Stability against breakup of d μ⁺ K⁻ μ⁻

Four point charges move in continuous three-dimensional space, with H = Σ pᵢ²/2mᵢ + Σᵢ<ⱼ qᵢqⱼ/rᵢⱼ and ħ = 1. Particles 1 to 4 are d, K⁻, μ⁺, μ⁻, with charges +1, −1, +1, −1 and masses 17.75, 4.672, 1, 1 in muon masses, so that energies are in muonic hartree. Only Coulomb forces act, and nothing decays. E is the bottom of the spectrum, at zero total momentum. Labels such as 12 name groups of particles. Is there a bound state, and by how much?

All bounds are rounded outwards (lower ones down, upper ones up). Percentages come from the printed numbers and, except the first trial function's, are rounded down.

By the HVZ theorem the continuum starts at the lowest breakup into two fragments. A trial energy proves binding only against lower bounds on those. A fragment with no attraction counts as 0, and a pair with attraction −g/r and ν = 1/mᵢ + 1/mⱼ has −g²/(2ν). Triples are bounded below by a verified local energy (Barta) or by their pairs. Upper bounds come from Gaussians or from their own breakups. Rounded outwards:
12 (d K⁻): g = 1, ν = 1/17.75 + 1/4.672, energy [−1.849256, −1.849255]
14 (d μ⁻): g = 1, ν = 1/17.75 + 1, energy [−0.473334, −0.473333]
23 (K⁻ μ⁺): g = 1, ν = 1/4.672 + 1, energy [−0.411848, −0.411847]
34 (μ⁺ μ⁻): g = 1, ν = 2, energy −0.25
123 (d K⁻ μ⁺): [−1.852240, −1.849255], not shown to be below its pair 12
124 (d K⁻ μ⁻): [−1.852120, −1.849255], not shown to be below its pair 12
134 (d μ⁺ μ⁻): [−0.474095, −0.473333], not shown to be below its pair 14
234 (K⁻ μ⁺ μ⁻): [−0.412580, −0.411847], not shown to be below its pair 23

The breakups are:
fragments | their charges | energy
12 + 34 | 0, 0 | [−2.099256, −2.099255]
124 + 3 | −1, +1 | [−1.852120, −1.849255]
123 + 4 | +1, −1 | [−1.852240, −1.849255]
14 + 23 | 0, 0 | [−0.885182, −0.885180]
134 + 2 | +1, −1 | [−0.474095, −0.473333]
234 + 1 | −1, +1 | [−0.412580, −0.411847]
13 + 24 | +2, −2 | 0
The lowest is 12 + 34.

A first trial function is exp(−Σ aᵢⱼrᵢⱼ²), with a₁₂ = 3.9, a₁₄ = 0.0017, a₂₃ = 0.0013, a₃₄ = 0.070 and the rest zero. Its kinetic energy is (3/2)Σaν ≈ (3/2)(3.9 × 0.2704 + 0.0017 × 1.056 + 0.0013 × 1.214 + 0.070 × 2) ≈ 1.797. Each ⟨1/r⟩ is √(8/(πΩ)), where Ω is the pair's resistance in a network of conductances aᵢⱼ: Ω₁₂ = 0.2564, Ω₁₃ = 337.9, Ω₁₄ = 336.0, Ω₂₃ = 338.0, Ω₂₄ = 336.1, Ω₃₄ = 14.14. The potential energy is −3.151 + 0.08681 − 0.08706 − 0.08680 + 0.08704 − 0.4244 ≈ −3.575. The total, about −1.778, is 15% short of −2.099256.

Sums of such Gaussians, with every aᵢⱼ locally optimized as a random search adds terms, under a growing cap on their widths, give in ball arithmetic the upper bounds U. Margins are relative, and rounded down.
Gaussians | U | margin below −2.099256 | seconds
1 | −1.7792 | −15.3% | 0.1
3 | −2.0483 | −2.43% | 0.4
8 | −2.0934 | −0.279% | 1.2
20 | −2.098659 | −0.0285% | 3.1
60 | −2.099155 | −0.00482% | 6.7
200 | −2.099206 | −0.00239% | 22

The best U stays 4.9×10⁻⁵ above the fragments' upper bound, with ⟨r₂₃⟩ = 110 in the last trial state. So no binding is found, though these bounds don't exclude it. A separate splitting of H into triples gives E ≥ −2.1138, so the binding energy is at most 0.0146.